The scattering parameter of the finite-range potential r³(1 − r³) in four dimensions, ℓ = 0, bounded by its Born series

In the continuum in four dimensions, H = −∇² + g v(r) (ħ = 1, mass ½), with v(r) = r³(1 − r³) for r < 1 and v = 0 beyond. At zero energy and ℓ = 0 the radial function R approaches 1 − a/r². How tightly do N Born terms confine a at g = −19 and g = 400, and what changes with ℓ = 1?

Bounds are rounded outwards (lower ones down, upper ones up), as is the limit on the eigenvalues x, but coefficients in formulas go to the nearest. Percentages, except shares of μ, come from the printed numbers.

Expand R = Σ(−g)ⁿfₙ from the free solution f₀ = 1. Later orders are bounded and solve −fₙ₊₁″ − 3fₙ₊₁′/r = v fₙ with fₙ₊₁′(1) = −2fₙ₊₁(1). Then a = m₀g − m₁g² + m₂g³ − …, with mₙ = fₙ₊₁(1).

v f₀ = r³ − r⁶
f₁ = 3/80 − r⁵/35 + r⁸/80
m₀ = 3/140 ≈ 0.02142857
v f₁ = 3r³/80 − 3r⁶/80 − r⁸/35 + 23r¹¹/560 − r¹⁴/80
f₂ = 1359/1164800 − 3r⁵/2800 + 3r⁸/6400 + r¹⁰/4200 − 23r¹³/109200 + r¹⁶/23040
m₁ = 1/1575 ≈ 0.0006349206
m₂ = 114467/5977608000, m₃ ≈ 5.785358×10⁻⁷, m₄ ≈ 1.748188×10⁻⁸, m₅ ≈ 5.282687×10⁻¹⁰, m₆ ≈ 1.596330×10⁻¹¹

These are moments of a positive measure μ on the eigenvalues x of the Birman–Schwinger kernel K = √v (−∇²)⁻¹ √v, and a = ∫ g dμ/(1 + gx). Here Tr K = 3/80 = 0.0375, which exceeds each x, so 0 < x < 1/26. For g > −26, Jensen's inequality for dμ shows that (3g/140)/(1 + 4g/135) is below a for repulsion and above it for attraction. For x dμ it gives a ≤ 3g/140 − (g²/1575)/(1 + 0.0301601g). For (1 − 26x)dμ, whose mean is (m₁ − 26m₂)/(m₀ − 26m₁) = 3049/109480, it gives a ≥ (12121g/679635)/(1 + 3049g/109480) + 0.00359400g/(1 + g/26). With m₀m₂ − m₁² ≈ 7.2179×10⁻⁹, m₀m₃ − m₁m₂ ≈ 2.3891×10⁻¹⁰ and m₁m₃ − m₂² ≈ 6.2870×10⁻¹³, the two-point Gauss rule sharpens the first formula to (3g/140 + 0.0000743624g²)/(1 + 0.0330999g + 0.0000871031g²). Decimals are shown rounded, while these formulas, the Born sums and the bounds use unrounded ones. The tables use such rules for N moments, fixing nodes at the ends of the range as needed (Radau, Lobatto), and gaps are relative to a as found by direct integration.

At g = −19 the sector has no bound state, since 19 < 26:
N | Born sum | lower | upper | gap
1 | −0.4071 | −1.513 | −0.407 | 117%
2 | −0.6363 | −1.259 | −0.931 | 35%
3 | −0.7677 | −0.974 | −0.94397 | 3.2%
4 | −0.8431 | −0.9466 | −0.9447304 | 0.20%
5 | −0.8864 | −0.944752 | −0.94473626 | 0.0017%
Direct integration (uncertified) gives −0.94473637, so the four-term sum misses by 11% and the Gauss rule by 0.00063%.

At g = 400 the series diverges, its radius being below m₀/m₁ ≈ 33.75:
N | Born sum | lower | upper | gap
1 | 8.571 | 0.523 | 8.58 | 1100%
2 | −93.02 | 0.666 | 2.38 | 235%
3 | 1133 | 0.675 | 0.796 | 17%
4 | −13680 | 0.7264 | 0.787 | 8.3%
5 | 165300 | 0.7267 | 0.7311 | 0.60%
6 | −1998000 | 0.729801 | 0.7310 | 0.16%
7 | 2.416×10⁷ | 0.729806 | 0.729883 | 0.011%
Direct integration (uncertified) gives 0.729871, so the upper bound has 94% of the slack at N = 4. The hard sphere's a ≤ 1 beats the upper bound up to N = 2.

With ℓ = 1, R approaches r − a/r³, R/r = Σ(−g)ⁿfₙ, f₀ = 1 and −fₙ₊₁″ − 5fₙ₊₁′/r = v fₙ with fₙ₊₁′(1) = −4fₙ₊₁(1):
v f₀ = r³ − r⁶
f₁ = 3/160 − r⁵/45 + r⁸/96
m₀ = 1/144 ≈ 0.006944444
v f₁ = 3r³/160 − 3r⁶/160 − r⁸/45 + 47r¹¹/1440 − r¹⁴/96
f₂ = 521/1996800 − r⁵/2400 + r⁸/5120 + r¹⁰/6300 − 47r¹³/318240 + r¹⁶/30720
m₁ = 19/228480 ≈ 0.00008315826
m₂ ≈ 1.048026×10⁻⁶, m₃ ≈ 1.331834×10⁻⁸
Now Tr K = 3/160 = 0.01875 and Tr K² = 17/99840 ≈ 0.00017027, so 0 < x < 1/76. For g > −76, 0.00108974g/(1 + 15871g/2824800) + 0.00585471g/(1 + g/76) ≤ a ≤ g/144 − (19g²/228480)/(1 + 0.0126028g). At g = −19 that is −0.171499 ≤ a ≤ −0.171416, around the integrated −0.17144231, a gap of 0.048% instead of 3.2%. The Gauss rule (g/144 + 0.0000190256g²)/(1 + 0.0147145g + 0.0000252870g²) gives a ≤ −0.17144211. Numerically, the largest x is 1/78.54 instead of 1/33.09, and its share of μ 93% instead of 98%.